Effective mass along ∇z from the ground state's density, in an orthorhombic lattice with space group Pma2

In the infinite continuum, H = −∇² + (∇²√ρ)/√ρ has ground state √ρ, where

ρ = 1 − 0.2 C₁ − 0.35 C₂ + 0.5 C₃ + 0.15 C₄
C₁ = cos y
C₂ = cos z
C₃ = sin x sin y
C₄ = cos y sin z

The coordinates are the phases of the reciprocal basis vectors, in which ∇² = ∂x² + 1.5∂y² + 2∂z². For small k along ∇z the lowest band is φ|k|². Bound φ = m/m*, which is also a mean-field condensate's superfluid fraction at this density.

Bounds are rounded outwards (lower ones down, upper ones up). Percentages come from the printed numbers.

For periodic u, the state √ρ exp(iκ(z + u)) has energy κ²J, where J = ⟨ρ|∇(z + u)|²⟩ is a mean over the cell. The best u is exact to order κ², so φ = min J/2. Subdividing the cell proves 0.1 ≤ ρ ≤ 1.9, so φ ≥ 0.1. By Cauchy–Schwarz, any conserved current also gives a lower bound. A uniform one gives φ ≥ 1/⟨1/ρ⟩ ≥ 0.79, and straight streamlines (Leggett) the mean of each line's harmonic mean, φ ≥ 0.92. At fixed z, ρ averages to 1 − 0.35 cos z, so the best u(z) gives the harmonic mean of that, φ ≤ 0.937.

Any u has a residual r = ∇·ρ∇(z + u), and correcting it would lower J by exactly ⟨r (−∇·ρ∇)⁻¹ r⟩. Replacing ρ there by its extremes puts the minimum between J − R/0.1 and J − R/1.9, where R = ⟨r (−∇²)⁻¹ r⟩. These eleven waves are needed, with −∇²f = tf:

wave | t | mean square
f₁ = sin z | 2 | 1/2
f₂ = cos y cos z | 3.5 | 1/4
f₃ = cos y | 1.5 | 1/2
f₄ = cos z | 2 | 1/2
f₅ = cos y sin z | 3.5 | 1/4
f₆ = sin x sin y sin z | 4.5 | 1/8
f₇ = cos 2y cos z | 8 | 1/4
f₈ = sin 2z | 8 | 1/2
f₉ = sin x sin 2y cos z | 9 | 1/8
f₁₀ = cos y cos 2z | 9.5 | 1/4
f₁₁ = cos 2y sin 2z | 14 | 1/4

∇z·∇C₁ = 0, ∇z·∇C₂ = −2 f₁, ∇z·∇C₃ = 0 and ∇z·∇C₄ = 2 f₂. So u = 0 has r = 0.7 f₁ + 0.3 f₂ and R = 0.7²×(1/2)/2 + 0.3²×(1/4)/3.5 ≈ 0.1289, giving 0.355 ≤ φ ≤ 0.967, which gains nothing from below. Next vary u in f₁ and f₂.

−∇·(C₁∇f₁) = 2 f₅
−∇·(C₂∇f₁) = 2 f₈
−∇·(C₃∇f₁) = 2 f₆
−∇·(C₄∇f₁) = −2 f₁₀
−∇·(C₁∇f₂) = f₄ + (5/2) f₇
−∇·(C₂∇f₂) = (3/4) f₃ + (11/4) f₁₀
−∇·(C₃∇f₂) = (5/2) f₉
−∇·(C₄∇f₂) = f₈ + (7/4) f₁₁

With coefficients c₁ and c₂, J = 2 − 0.7 c₁ − 0.15 c₂ + c₁² + 0.875 c₂². Near its minimum, u = 0.35 f₁ + 0.09 f₂ has J ≈ 1.8711 and
r = −0.015 f₂ + 0.023625 f₃ + 0.018 f₄ + 0.14 f₅ − 0.35 f₆ + 0.045 f₇ + 0.2315 f₈ − 0.1125 f₉ + 0.191625 f₁₀ − 0.023625 f₁₁.
Then R ≈ 0.00965 (its largest parts being 35% from f₆, 35% from f₈ and 15% from f₅), so 0.887 ≤ φ ≤ 0.934. The best u has the symmetry of ∇z·∇ρ, and all such waves up to a cutoff give:

symmetrized waves in u | J/2 ≤ | φ ≥ | φ ≤ | width/(1 − φ) | time
6 with t ≤ 3.5 | 0.935 | 0.893 | 0.933 | 57% | 5 ms
16 with t ≤ 7.5 | 0.933 | 0.906 | 0.932 | 37% | 0.9 ms
37 with t ≤ 13.5 | 0.9297 | 0.9268 | 0.9296 | 4.0% | 1 ms
87 with t ≤ 24 | 0.92932 | 0.92885 | 0.92929 | 0.62% | 6 ms
193 with t ≤ 42.5 | 0.929241 | 0.929182 | 0.929238 | 0.079% | 9 ms
427 with t ≤ 74 | 0.9292303 | 0.9292248 | 0.9292300 | 0.0073% | 28 ms
580 with t ≤ 91.5 | 0.9292295 | 0.9292277 | 0.9292294 | 0.0024% | 39 ms

So 1.0761605 ≤ m*/m ≤ 1.0761625. Second order in ρ − 1 gives 1 − 0.1289/2, which is provably too high, by about 8.9% of 1 − φ. Along ∇x, φ lies in [0.9725, 0.9726], so that direction is lighter. Along ∇y, φ lies in [0.9333, 0.9335], so that direction is lighter.

Changing the modulation gives:

ρ | second order | certified φ
1 − 0.1 C₁ − 0.175 C₂ + 0.25 C₃ + 0.075 C₄ | 0.9839 | [0.9835, 0.9836]
1 − 0.35 C₂ + 0.5 C₃ + 0.15 C₄ | 0.9355 | [0.9304, 0.9305]
1 − 0.2 C₁ + 0.5 C₃ + 0.15 C₄ | 0.9968 | [0.9966, 0.9967]
1 − 0.2 C₁ − 0.35 C₂ + 0.15 C₄ | 0.9355 | [0.9321, 0.9322]
1 − 0.2 C₁ − 0.35 C₂ + 0.5 C₃ | 0.9388 | [0.9331, 0.9332]